Three qubits on a triangle with antisymmetric exchange, and one mode with transverse coupling

With Pauli matrices X, Y, Z and an untruncated oscillator a, in units of a's quantum,
H = 1.5(Z₁ + Z₂ + Z₃) + X₁Z₂ − Z₁X₂ − X₁Z₃ + Z₁X₃ + X₂Z₃ − Z₂X₃ + a†a + (0.3(X₁ + X₃) − 0.6X₂)(a + a†).
Bound the ground energy E from below, by sums of squares and by constraints on the ground state's moments.

Bounds are rounded outwards (lower ones down, upper ones up). Gaps and percentages come from the printed numbers.

H is real. A Ritz state with up to 10 quanta gives E ≤ −4.89418341, which is S ≈ 0.394 below the uncoupled level at −4.500. Dropping the square A†A with A = 0.3(X₁ + X₃) − 0.6X₂ + a leaves −0.54 + 1.5(Z₁ + Z₂ + Z₃) + 0.36(X₁X₂ + X₂X₃) + X₁Z₂ − Z₁X₂ − X₁Z₃ + Z₁X₃ + X₂Z₃ − Z₂X₃ − 0.18X₁X₃, so E ≥ −5.1611, a gap of 0.68 S.

Any other squares A†A may be dropped too, if what remains acts on the qubits alone. Letting A combine a, a† and qubit operators of the same symmetry gives −4.9219, closing 90% of that gap. Further terms in A, the best pair first, with the runners-up in brackets:
Z₁Z₂a and Z₁Z₂a†: −4.9017, 97% closed (in their place, the pair with Z₂Z₃a would reach about −4.9017 and that with Z₁Z₂Z₃a −4.9026).
Z₁Z₃a and Z₁Z₃a†: −4.9004, 98% closed (in their place, the pair with Z₂Z₃a would reach about −4.9004 and that with X₂X₃a −4.9010).
X₁X₃a and X₁X₃a†: −4.8990, 98% closed (in their place, the pair with Y₁Y₃a would reach about −4.8990 and that with X₁Z₂X₃a −4.8993).
iX₂Y₃a and iX₂Y₃a†: −4.8973, 99% closed (in their place, the pair with X₂X₃a would reach about −4.8976 and that with iY₁X₂a −4.8977).
iY₁X₂a and iY₁X₂a†: −4.89476, 99.8% closed (in their place, the pair with iY₁X₂Z₃a would reach about −4.89551 and that with X₁X₂X₃a −4.89565).

Allowing every A that is linear in the oscillator is the same as minimizing ⟨H⟩ over moments of degree 2 with all ⟨A†A⟩ ≥ 0, and gives −4.89418344. An eigenstate also has ⟨[H, O]⟩ = 0.
A ground state has ⟨O†[H, O]⟩ ≥ 0 as well, since O cannot lower its energy. One case limits the fourth moment:
O = a²: ⟨0.6(X₁a†²a + X₃a†²a) − 1.2X₂a†²a + 2a†²a²⟩ ≤ 0.

With O running over the products whose commutator fits the degree, and ⟨Oᵢ†[H, Oⱼ]⟩ a positive matrix, these constraints leave the bound at −4.89418344, a gap of 7.6e-8 S, both at degree 2 (199 moments, 1 s) and at degree 4 (491 moments, 20 s). The solver's residuals are bounded with the ground state's ‖aᵏψ‖ ≤ 1.2ᵏ, which follows from taking those powers for O. Maximizing ⟨H⟩ under all the constraints gives E ≤ −4.894145 with no trial state.

With ⟨H⟩ held below the Ritz bound, the squares and commutators of degree 4, with the limits on fourth moments, enclose these moments of the equal mixture of ground states:
moment | optimum with squares of degree 2 (uncertified) | proved
⟨Z₁⟩ | −0.760 | [−0.7604, −0.7602]
⟨Z₂⟩ | −0.619 | [−0.6195, −0.6194]
⟨Z₃⟩ | −0.760 | [−0.7604, −0.7602]
⟨X₁Z₂⟩ | 0.108 | [0.1081, 0.1082]
⟨Z₁X₂⟩ | 0.197 | [0.1965, 0.1967]
⟨X₁Z₃⟩ | 0.411 | [0.4108, 0.4109]
⟨Z₁X₃⟩ | −0.411 | [−0.4109, −0.4108]
⟨X₂Z₃⟩ | −0.197 | [−0.1967, −0.1965]
⟨Z₂X₃⟩ | −0.108 | [−0.1082, −0.1081]